Magnetization steps of spins 1 on an 18-site fragment of the face-centred cubic lattice

All 18 sites have spin s = 1. H = Σ J Sᵢ·Sⱼ over 33 bonds:
J = 1 on the path 14–15–…–18, 1–2, 1–4, 1–5, 1–6, 2–3, 2–5, 2–6, 3–6, 4–5, 4–8, 5–6, 5–9, 7–8, 7–10, 7–11, 7–13, 8–10, 8–12, 8–13, 9–14, 9–15, 10–12, 10–13, 11–13, 12–14, 14–16, 14–17, 15–17, 16–18
Bound the lowest energy E(S) of each total spin. With M the total Sᶻ, which M are provably the ground state's in H − hM?

Bounds on E(S) are rounded outwards (lower ones down, upper ones up), and the largest ε is rounded up. Gaps, steps and percentages come from the printed numbers.

The polarized state has E(18) = 33×1 = 33. A magnon Σ uᵢS⁻ᵢ lowers this by ε if εuᵢ = Σⱼ J sⱼ(uᵢ − uⱼ). Here Σⱼ J sⱼ is 4 on {1,2,6,7,10,13,15,16,17}, 2 on {3,11,18}, 3 on {4,9,12} and 5 on {5,8,14}, which leads to ε(ε − 5)³(ε⁴ − 17ε³ + 101ε² − 243ε + 192)(ε⁵ − 17ε⁴ + 104ε³ − 273ε² + 279ε − 60)² = 0. The largest ε is the top root of ε⁴ − 17ε³ + 101ε² − 243ε + 192, just under 6.7029. With each spin split into 2s spins 1/2, magnons are bosons whose hard cores and SᶻSᶻ repulsion (J > 0) only raise the energy, so E(18 − k) ≥ 33 − 6.7029k, and ε is the saturation field.

For S = 12, split H − 5M into solvable pieces, whose minima add up to a lower bound. S(A) sums the spins on the sites A, and a ⊗ b → c gives the sizes of two spins and of their sum. M′ is a piece's own M:
  S₁·S₄ − 2M′ is least at 1 ⊗ 1 → 1: −1 − 2×1 = −3; likewise S₉·S₁₅ and S₁₀·S₁₂
  S₂·S₃ − 2M′ is least at 1 ⊗ 1 → 1: −1 − 2×1 = −3; likewise S₃·S₆, S₇·S₁₁, S₁₁·S₁₃, S₁₆·S₁₈ and S₁₇·S₁₈
  0.5 S₄·S₅ − 0.5M′ is least at 1 ⊗ 1 → 0: 0.5×(−2) − 0.5×0 = −1; likewise S₈·S₁₂ and S₉·S₁₄
  0.5 S₄·S₈ − 0.5M′ is least at 1 ⊗ 1 → 0: 0.5×(−2) − 0.5×0 = −1; likewise S₅·S₉ and S₁₂·S₁₄
  0.5 S₅·S(4,9) − M′ is least at 1 ⊗ 2 → 1: 0.5×(−3) − 1×1 = −2.5; likewise S₈·S(4,12) and S₁₄·S(9,12)
  0.5 S(1,2,5,6)² − 3M′ is least at spin 2: 0.5×6 − 3×2 = −3; likewise S(7,8,10,13)² and S(14,15,16,17)²
Bonds in several pieces get their full J: 2×0.5 = 1 on 4–5, 4–8 (and bonds equivalent by symmetry). The pieces' fields total 3 + 2 = 5 on 1, 2, 6, 7, 10, 13, 15, 16, 17; 2×2 = 4 on 3, 11, 18; 2 + 2×1 + 2×0.5 = 5 on 4, 9, 12; 3 + 1 + 2×0.5 = 5 on 5, 8, 14. The field missing on single spins costs at most 3×1×1 = 3. Subtract the squares' s(s+1) terms, 12. The sum is −3×3 − 6×3 − 3×1 − 3×1 − 3×2.5 − 3×3 − 3 − 12 = −64.5, so at M = S, E(S) ≥ −64.5 + 5S.

A moment bound minimizes ⟨H⟩ requiring only ⟨O†O⟩ ≥ 0 for spin polynomials O of a given degree, and that S² acts as S(S+1) in the moments used. From degree 2 it also uses two facts about a sector's lowest state: ⟨[H, Sᵢ·Sⱼ×Sₖ]⟩ = 0, and ⟨[O, [H, O]]⟩ ≥ 0 for O = Σ c Sᵢ·Sⱼ. At S = 12 the sizes are 36 (<0.1 s) and 2104 (25 s) moments. Certified bounds on E(S), with the pieces retuned for each S:
S | multiplets | magnons ≥ | pieces ≥ | degree 1 ≥ | degree 2 ≥ | trial ≤
17 | 17 | 26.297 | 25.875 | 6.037 | 26.024 | 26.298
16 | 153 | 19.594 | 18.750 | 0.472 | 19.559 | 19.924
15 | 951 | 12.891 | 12.000 | −4.713 | 13.578 | 13.974
14 | 4539 | 6.188 | 6.000 | −9.530 | 8.067 | 8.560
13 | 17,595 | −0.515 | 0.533 | −13.988 | 3.015 | 3.531
12 | 57,324 | −7.218 | −4.500 | −18.095 | −1.590 | −1.084
11 | 160,548 | −13.921 | −9.500 | −21.859 | −5.774 | −5.154
10 | 392,598 | −20.624 | −14.000 | −25.284 | −9.582 | −8.946
9 | 847,382 | −27.327 | −18.000 | −28.377 | −13.033 | −12.410
8 | 1,626,322 | −34.029 | −22.000 | −31.143 | −16.133 | −15.490
7 | 2,787,966 | −40.732 | −26.000 | −33.585 | −18.888 | −18.261
6 | 4,276,350 | −47.435 | −28.500 | −35.710 | −21.301 | −20.705
5 | 5,860,206 | −54.138 | −30.500 | −37.520 | −23.372 | −22.802
4 | 7,131,024 | −60.841 | −32.250 | −39.021 | −25.103 | −24.584
3 | 7,596,144 | −67.544 | −33.000 | −40.217 | −26.490 | −26.039
2 | 6,857,307 | −74.247 | −33.000 | −41.110 | −27.527 | −27.155
1 | 4,805,595 | −80.950 | −33.000 | −41.704 | −28.200 | −27.938
0 | 1,730,787 | −87.653 | −33.000 | −42.001 | −28.514 | −28.344

Relative to the spectrum's width, about 33 + 28.344 = 61.344, the worst gaps to the trial energies are 96.7% for magnons (at S = 0), 13% for pieces (at S = 6), 33% for degree 1 (at S = 17) and 1.0% for degree 2 (at S = 8).

M = S is lowest wherever its trial energy − hS is below the lower bound − hS′ of every other spin S′. That proves these steps below saturation:
  M = 0 between h = 0 and −28.2 + 28.344 = 0.144
  M = 16 between h = 19.924 − 13.578 = 6.346 and 26.297 − 19.924 = 6.373
The widest of these, at M = 0, spans 2.1% of the saturation field. The table leaves M = 1, 2, 3, 4, 5, 6, 7, 8, 9, 10, 11, 12, 13, 14, 15 and 17 undecided.